A strict-correlation bound on the ground state of two electrons hopping on 10 sites of a honeycomb lattice

A finite lattice model has two spin-polarized electrons, at most one per site. Along two unit vectors at 60°, the sites are A (5,0), B (3,1), C (4,1), D (1,2), E (2,2), F (4,2), G (0,3), H (2,3), J (3,3), K (1,4):

         A
      B C
   D E   F
  G   H J
     K

The softened Coulomb pair energy 180/(r + 1) is rounded to w = 90, 66, 60, 49, 45, 40, 39, 36, 34 at squared distances r² = 1, 3, 4, 7, 9, 12, 13, 16, 19. A uniform field, adding 4 per unit of the first coordinate, gives the rounded site energies v = A 20, B 12, C 16, D 4, E 8, F 16, G 0, H 8, J 12, K 4. With n_i counting the particles on site i, the Hamiltonian is Ĥ = T + Σ v_i n_i + W, where W is the total repulsion and T hops with amplitude −t = −10 along the bonds AC, BC, BE, CF, DE, DG, EH, FJ, HJ, HK. E₀ is its lowest eigenvalue.

Bounds are rounded outwards (lower ones down, upper ones up). Gaps come from the printed numbers.

The pair energies are
   B  C  D  E  F  G  H  J  K
A 66 90 40 49 66 34 45 49 36
B    90 66 90 66 49 66 60 49
C       49 66 90 40 60 66 45
D          90 45 90 66 49 60
E             60 66 90 66 66
F                39 66 90 49
G                   60 45 66
H                      90 90
J                         66

Upper bounds. Without hopping, the best configuration (list of occupied sites) is AG, with repulsion 34 and site energy 20, so E₀ ≤ 54. A trial vector from diagonalizing 45 states gives E₀ ≤ 30.15, with ⟨n⟩ = A 0.12, B 0.07, C 0.34, D 0.30, E 0.04, F 0.29, G 0.67, H 0.03, J 0.14, K 0.005 (rounding makes them total 2.01). Gaps are relative to the 23.85 that hopping gains.

Lower bounds. For any potential u, Ĥ = (T + Σ (v_i + u_i) n_i) + (W − Σ u_i n_i). The first part describes free fermions, and is at least the sum of its lowest filled levels, which are rounded down here. The second is classical, and is at least its minimum over the 45 configurations.
1. Take u = 0. The filled levels sum to −14.19 − 7.99 = −22.18. The classical minimum is 34, at AG. So E₀ ≥ 11.82 (gap 77%).
2. Take u = −v, which leaves bare hopping. The filled levels sum to −22.69 − 15.74 = −38.43. The classical minimum is 34 + 20 = 54, at AG. So E₀ ≥ 15.57 (gap 61%).
3. Take the mean field of the trial occupations, Σ_{j≠i} w_ij ⟨n_j⟩, rounded and shifted: u = (29, 55, 29, 42, 66, 30, 0, 56, 39, 44). The filled levels sum to −2.14 + 28.68 = 26.54. The classical minimum is 49 − 99 = −50, at BK. So E₀ ≥ −23.46 (gap 225%).
4. Maximize over u, which is Kohn–Sham theory with the strictly correlated functional, and round: u = (0, 15, 6, 21, 30, 5, 15, 26, 9, 15). The filled levels sum to 2.18 + 7.50 = 9.68. The classical minimum is 40 − 21 = 19, at AD (tied with 11 others). So E₀ ≥ 28.68 (gap 6.2%).

Before u is rounded, mixtures of the free ground states and of the classical minima share one density, A 0.12, B 0.09, C 0.34, D 0.32, E 0.08, F 0.27, G 0.55, H 0.06, J 0.14, K 0.03 (uncertified). The determinant of the filled levels is itself a trial state, with energy at most 31.6. The gap of 1.47 has two sources: the trial vector lies 0.50 above step 4's sum of levels and 0.97 above its classical minimum. Eight of the vector's likeliest configurations are
configuration | repulsion W | Σu | W − Σu above its minimum | probability
CG | 40 | 21 | 0 | 0.234
FG | 39 | 20 | 0 | 0.189
CD | 49 | 27 | 3 | 0.093
DF | 45 | 26 | 0 | 0.091
GJ | 45 | 24 | 2 | 0.087
AG | 34 | 15 | 0 | 0.081
BG | 49 | 30 | 0 | 0.051
DJ | 49 | 30 | 0 | 0.047

Changing the hopping, with u optimized anew and each gap relative to that hopping's gain:
t | E₀ ≥, with u = 0 | E₀ ≥, best u | E₀ ≤ | gap
2 | 35.9 | 51.412 | 51.536 | 5.0%
5 | 27.9 | 43.969 | 44.461 | 5.2%
10 | 11.8 | 28.68 | 30.15 | 6.2%
20 | −23.3 | −6.09 | −2.85 | 5.7%
50 | −136.3 | −117.97 | −113.06 | 2.9%
200 | −712.0 | −692.30 | −686.90 | 0.73%